Heat-bath dynamics of an Ising chain with second-neighbour coupling

Each site of an infinite chain has a spin + or −. A configuration's weight has a factor 3/2 for each pair of equal neighbours and 1/2 for each equal pair at distance 2. At rate 1 each site is redrawn given all the others. Bound the generator's gap Δ in equilibrium.

All bounds are rounded outwards (lower ones down, upper ones up). The percentage width comes from the printed bounds, as does the percentage after “at least”, which is rounded down.

Minus the generator is H = Σhᵢ, with projectors hᵢ = 1 − (conditional average over site i). In each context, with a dot for that site, the odds of +:− are
9:16 in ++·++
9:4 in ++·+− −+·++
1:4 in ++·−+ +−·++
1:1 in ++·−− +−·+− −+·−+ −−·++
1:9 in +−·−+
4:9 in +−·−− −−·−+
9:1 in −+·+−
4:1 in −+·−− −−·+−
16:9 in −−·−−

Path coupling gives Δ ≥ κ if a one-site difference between two copies always heals faster, by κ, than it spreads. It spreads to a neighbour at the difference of that neighbour's two flip rates. The worst contexts, one for each net rate:
context | healing rate | spreading rates at offsets −2,−1,1,2 | net
++−+·+−++ | 1 | 108/325, 1/10, 1/10, 108/325 | 44/325
+++−·+−−+ | 1 | 3/10, 4/25, 4/25, 3/10 | 2/25
++++·+−++ | 1 | 108/325, 4/25, 1/10, 108/325 | 49/650
++++·++++ | 1 | 108/325, 4/25, 4/25, 108/325 | 1/65
++++·−+−− | 1 | 108/325, 5/26, 5/26, 108/325 | −16/325
So it fails.

H² is H plus anticommutators, and only nearby ones can be negative. They obey {hᵢ,hⱼ} ≥ −c(hᵢ + hⱼ), with c the largest canonical correlation below 1 between the two sites, given the rest. The leading cases at each distance, one for each nonzero value:
context | joint weights | c²
++··++ | [[9,16], [16,64]] | 320²/(25·80·25·80) = 16/625
++··+− | [[9,4], [16,16]] | 80²/(13·32·25·20) = 2/65
++··−+ | [[9,36], [4,36]] | 180²/(45·40·13·72) = 1/52
++··−− | [[9,9], [4,9]] | 45²/(18·13·13·18) = 25/676
+−··+− | [[9,1], [36,9]] | 45²/(10·45·45·10) = 1/100
++·+·++ | [[81,144], [144,64]] | 15552²/(225·208·225·208) = 11664/105625
++·+·+− | [[81,36], [144,16]] | 3888²/(117·160·225·52) = 1458/21125
++·+·−+ | [[9,36], [16,16]] | 432²/(45·32·25·52) = 162/1625
++·−·++ | [[1,4], [4,4]] | 12²/(5·8·5·8) = 9/100
++·−·−+ | [[1,9], [4,9]] | 27²/(10·13·5·18) = 81/1300
+−·−·−+ | [[4,36], [36,81]] | 972²/(40·117·40·117) = 729/16900
So c ≤ 5/26 and 108/325 at distances 1 and 2: H² ≥ (1 − 2Σc)H has coefficient −0.0492 and fails.

The transfer matrix on ++, +−, −+, −− is [[3,4,0,0], [0,0,2,6], [6,2,0,0], [0,0,4,3]]/4. From (8x² − 2x + 9)(8x² − 10x − 9) = 0 its top eigenvalue is (5 + √97)/8, with left vector (1, 0.7374, 0.7374, 1) and right (1, 1.106, 1.106, 1). Unrounded, these give P(+++) = 0.111, P(++−) = 0.164, P(+−+) = 0.061, P(+−−) = 0.164, P(−++) = 0.164, P(−+−) = 0.061, P(−−+) = 0.164, P(−−−) = 0.111.

Upper bounds. A test function Σₓe^(ikx)uₓ gives Δ ≤ f/S, its Dirichlet form over its variance, per site. Below, [w] is 1 where the string w occurs and 0 elsewhere. For u = spin at k = π/2, f sums probability × rate × |change|² over one direction of each move that contributes: ++(−→+)++ 0.032299 × 9/25 × 4; ++(−→+)+− 0.011909 × 9/13 × 4; ++(−→+)−+ 0.071453 × 1/5 × 4; ++(−→+)−− 0.048449 × 1/2 × 4; −+(−→+)++ 0.011909 × 9/13 × 4; −+(−→+)+− 0.0043908 × 9/10 × 4; −+(−→+)−+ 0.026345 × 1/2 × 4; −+(−→+)−− 0.017863 × 4/5 × 4; +−(−→+)++ 0.071453 × 1/5 × 4; +−(−→+)+− 0.026345 × 1/2 × 4; +−(−→+)−+ 0.039517 × 1/10 × 4; +−(−→+)−− 0.026795 × 4/13 × 4; −−(−→+)++ 0.048449 × 1/2 × 4; −−(−→+)+− 0.017863 × 4/5 × 4; −−(−→+)−+ 0.026795 × 4/13 × 4; −−(−→+)−− 0.018168 × 16/25 × 4. S is the Fourier sum of the covariances at all distances, and both come from unrounded values. The best few distinct bounds from each length of string, with k the best multiple of π/2 or π/3 for each u:
u | mean | covariance at distance 0, 1, … | k | S | f | Δ ≤
spin | 0 | 1.00, 0.102, −0.313 | π/2 | 1.874 | 0.7844 | 0.419
[++] | 0.275 | 0.200, 0.0354, −0.0309 | π/2 | 0.28425 | 0.19609 | 0.690
[+++] | 0.111 | 0.0989, 0.0326, 0.00579 | π/3 | 0.144 | 0.177 | 1.23
[++−] | 0.164 | 0.137, −0.0269, −0.0269 | π/2 | 0.2233 | 0.1805 | 0.809
[++−−] | 0.120 | 0.106, −0.0144, −0.0144, −0.0144 | π/2 | 0.1549 | 0.1350 | 0.872
Optimizing u on 3, 4, 5, 7, 9 sites (4, 8, 16, 64, 256 parameters, 0.5 s) gives Δ ≤ 0.3969, 0.3967, 0.3965, 0.3965, 0.3965 at k = 11π/24.

Lower bounds. Let εₘ be the least nonzero level of m consecutive terms with the worst fixed boundary. Terms more than 2 apart commute, so their products are ≥ 0, and ‖h‖ ≤ 1. Squaring the block and adding its translates, as Knabe did, then gives Δ ≥ (mεₘ − 2²)/(m − 2), which no length below makes positive. A semidefinite program also finds a γ for which H² − γH splits into positive m-term pieces and positive distant products, so Δ ≥ γ.
m | largest matrix | εₘ ≥ | that boundary | unknowns in the program | γ | seconds
3 | 8 | 0.6843 | ++…−− | 96 | 0.377 | 0.08
4 | 16 | 0.6042 | ++…−− | 448 | 0.3913 | 0.1
5 | 32 | 0.5693 | ++…++ | 1920 | 0.3922 | 2
6 | 64 | 0.5176 | ++…++ | – | not run | 0.05
7 | 128 | 0.5136 | ++…−− | – | not run | 0.2
8 | 256 | 0.4772 | ++…−− | – | not run | 0.5

So 0.3922 ≤ Δ ≤ 0.3965, a width of 1.1% of the upper bound. The level ε₈ exceeds Δ by at least 20%.